Moment hierarchy for the mixed-field Ising antiferromagnet on the tungsten carbide net, g = 5, h = 1.5

Spins 1/2 with Pauli matrices X, Y, Z sit on the infinite tungsten carbide net (trigonal-prismatic sites). Its 3D cell has two sites (A1, A2), and A2(−1,0,0) is A2 shifted by (−1,0,0) cells. Each cell's six bonds are equivalent, with J = 1: A1–A2, A1–A2(−1,0,0), A1–A2(0,1,0), A1–A2(0,0,1), A1–A2(−1,0,1), A1–A2(0,1,1).
H = Σ J ZᵢZⱼ − h Σ Xᵢ − g Σ Zᵢ counts each bond once, with g = 5 and h = 1.5. Bound the ground-state energy per site, e.

Bounds and proved ranges are rounded outwards (lower ends down, upper ends up). Gaps and percentages come from the printed numbers.

Let z be the mean of ⟨ZZ⟩ over the bonds, x that of ⟨X⟩ over the sites and m that of ⟨Z⟩ over the sites. Then e = 3z − 1.5 x − 5m. Squares give a first bound. Products are symmetrized, so that anticommuting strings cancel, and a string outside H is bounded by ±1.
Call A1 site 0 and A2, A2(−1,0,0), A2(0,1,0), A2(0,0,1), A2(−1,0,1), A2(0,1,1) sites 1 to 6, with T₁ = Z₀Z₁+Z₀Z₂+Z₀Z₃+Z₀Z₄+Z₀Z₅+Z₀Z₆, T₂ = X₀ and T₃ = Z₀. For V = −1.28 − 0.19 T₁ + 0.56 T₂ + T₃,
  0 ≤ V² = 1.6384 + 0.4864 T₁ − 1.4336 T₂ − 2.56 T₃ + 0.0361 T₁² − 0.2128 T₁T₂ − 0.38 T₁T₃ + 0.3136 T₂² + 1.12 T₂T₃ + T₃².
On average T₁ = 6z, T₂ = x, T₃ = m, T₁² ≤ 36, T₁T₂ = 0, T₁T₃ = 6m, T₂² = 1, T₂T₃ = 0 and T₃² = 1, so 2.9184 z − 1.4336 x − 4.84 m ≥ −4.2516.
Multiplying by 1.028 gives e ≥ −4.37065 + R, with the remainder R = −0.00012 z − 0.02626 x − 0.02448 m (rounded away from zero). Since z ≤ 1, x ≤ 1 and m ≤ 1, R ≥ −0.05086. So e ≥ −4.4216.

Any state bounds e from above. These repeat a unit along the given cell vectors, perhaps with commuting or disjoint gates on top, so that interval arithmetic can evaluate them on the infinite lattice.
optimized unit | repeated by | e ≤
two unentangled spins | (1,0,0) (0,1,0) (0,0,1) | −3.4693
two spins with 6 commuting gates exp(−iθSᶻSᶻ), one a bond, in local axes | (1,0,0) (0,1,0) (0,0,1) | −3.4737
one 16-site cluster | (2,1,−1) (1,2,0) (1,0,2) | −3.4717
one 16-site cluster joined by four 4-site gates | (2,2,0) (1,−1,0) (0,1,2) | −3.4731

The matrix ⟨P†Q⟩ over any list of operators is positive semidefinite in every state. A ground state averaged over symmetries keeps its energy, so entries can be equated under translations and 24 point operations, and many vanish or coincide by spin symmetries and time reversal. Optimizing over the remaining entries, or moments, is a semidefinite program, whose dual certificate is verified in interval arithmetic. The list is centred on A1, with 1 included, and reach is the sum of an operator's sites' distances from the centre, in bonds. For example, with A1, A2, A2(−1,0,0), A2(0,1,0) as sites 0 to 3, the matrix's real part includes
P \ Q | Z₀ | Z₁ | Z₂ | Z₃ | iY₀
Z₀ | 1 | z | z | z | x
Z₁ | z | 1 | ⟨Z₁Z₂⟩ | ⟨Z₁Z₂⟩ | 0
Z₂ | z | ⟨Z₁Z₂⟩ | 1 | ⟨Z₁Z₂⟩ | 0
Z₃ | z | ⟨Z₁Z₂⟩ | ⟨Z₁Z₂⟩ | 1 | 0
iY₀ | x | 0 | 0 | 0 | 1

rung | operators added (how many) | moments | e ≥ | relative gap to −3.4737 | uncertified z, x, m | seconds
1 | X, Y, Z to reach 1 (21); H's own bond strings to reach 1 (6) | 24 | −3.5726 | 2.8% | −0.44, 0.60, 0.27 | <0.1
2 | X, Y, Z to reach 2 (81); H's own bond strings to reach 5 (126) | 303 | −3.5400 | 1.9% | −0.45, 0.56, 0.27 | 0.7
3 | other Pauli strings on bonds to reach 1 (48) | 594 | −3.4872 | 0.39% | −0.47, 0.55, 0.25 | 1
4 | X, Y, Z to reach 3 (207) | 957 | −3.4842 | 0.30% | −0.47, 0.54, 0.25 | 4

Starting from rung 3's −3.4872, each group of operators is either dropped or extended by one shell, and the extensions' gains were used to choose rung 4:
operators | e ≥ if dropped | next reach (how many) | moments | e ≥ if extended
X, Y, Z | −3.5103 | 3 (207) | 957 | −3.4842
H's own bond strings | −3.4900 | 7 (288) | 1072 | −3.4860
other Pauli strings on bonds | −3.5400 | not run | – | –
Dropping other Pauli strings on bonds costs most, 0.0528 or 391% of that rung's gap. Of the extensions that were run, that of X, Y, Z gains most, 0.003 or 22% of that rung's gap.

Rung 4 raises the −4.4216 worked out above to −3.4842, with a separate certificate that isn't printed. So −3.4842 ≤ e ≤ −3.4737, which is 0.0044 to 0.0149 below the unentangled state's −3.4693. Diagonalizing 16 sites with periods (2,0,0) (1,2,0) (0,0,2) gives an uncertified −3.4752. Minimizing and maximizing a mean under rung 3 and e ≤ −3.4737 bounds it too.
symmetry-averaged mean | rung 4, uncertified | best trial state | proved range
z | −0.472 | −0.493 | −0.622 to −0.295
x | 0.545 | 0.530 | 0.472 to 0.621
m | 0.250 | 0.240 | 0.176 to 0.337
ZZ on A1–A1(1,0,0) (2 steps) | 0.593 | not run | 0.495 to 0.691
ZZ on A1–A1(0,0,1) (2 steps) | 0.596 | not run | 0.482 to 0.701
ZZ on A1–A2(1,1,0) (3 steps) | −0.456 | not run | −0.621 to −0.260
ZZ on A1–A2(1,0,0) (3 steps) | −0.453 | not run | not run
ZZ on A1–A1(1,−1,0) (4 steps) | 0.592 | not run | not run

At other values of g, rung 3 and a state with commuting gates, its repeating unit and angles chosen afresh for each row, give these bounds, beside the rung's uncertified means:
g | e ≥ | e ≤ | relative gap | z | x | m | ZZ on A1–A1(1,0,0)
2 | −3.2126 | −3.2099 | 0.084% | −0.91 | 0.29 | 0.03 | 0.91
3 | −3.2488 | −3.2449 | 0.12% | −0.87 | 0.33 | 0.05 | 0.87
4 | −3.3218 | −3.3154 | 0.19% | −0.76 | 0.41 | 0.10 | 0.79
6 | −3.9006 | −3.8729 | 0.72% | 0.24 | 0.68 | 0.60 | 0.46
7 | −4.6133 | −4.6090 | 0.093% | 0.59 | 0.60 | 0.78 | 0.62
9 | −6.3330 | −6.3327 | 0.0047% | 0.83 | 0.40 | 0.91 | 0.84